Onsager's bound for 8 line charges in an anisotropic harmonic trap

8 classical line charges (or point vortices) move in a plane, each of charge q = 1. A pair at distance r has the energy −qq′ ln r, and the trap gives each particle (x² + 9y²)/2. Enclose the lowest energy E₀.

Bounds are rounded outwards (lower ones down, upper ones up). Gaps come from the printed bounds.

Onsager's idea is to smear each charge over a disc of radius a. By Newton's theorem that can only lower the repulsions, and it adds the self-energy q²(1/8 − ½ ln a). The result is a charged fluid, whose energy is convex in its density, so it can't lie below the fluid's equilibrium.

The fluid. A uniform ellipse with charge Q = 8 and semi-axes X, Y has the inner field 2Q(x/X, y/Y)/(X + Y). To cancel the trap it needs X(X + Y) = 16 and Y(X + Y) = 16/9. So (X + Y)² = 160/9, X = 3.7947 and Y = 0.4216. Its energy is Q²[3/8 − ½ ln((X + Y)/2)] = 64[3/8 − ¼ ln(40/9)] = 0.1335.

Smearing also raises a particle's trap energy by (5/4)qa². The two costs are least at a² = (1/5)q, when the disc has the fluid's density, and then total q²(3/8 − ½ ln a). So a = 0.4472, and with the unrounded a each particle costs 0.777359. Subtracting 6.2189 gives E₀ ≥ −6.086.

The best of 300 numerical descents gives −6.086 ≤ E₀ ≤ −5.936. Smearing adds 0.4000 to each of its second moments Σqx², which the table compares with the fluid's.
axis | fluid's edge | farthest particle | fluid's moment | crystal's | smeared crystal's
x | 3.79 | 2.93 | 28.80 | 28.00 | 28.40
y | 0.42 | 0.00 | 0.3556 | 0 | 0.4000

Overlapping discs account for 2.4% of the gap (uncertified, from unrounded values): 5 pairs within 0.89, the closest at 0.76. The rest is the smeared crystal's energy above the fluid's. Relative to Σq² = 8, the gap is 1.9%. Other shapes, each at its best size, do no better:
smearing | lower bound | gap
hollow rings | −6.472 | 6.7%
Gaussian clouds | −6.240 | 3.8%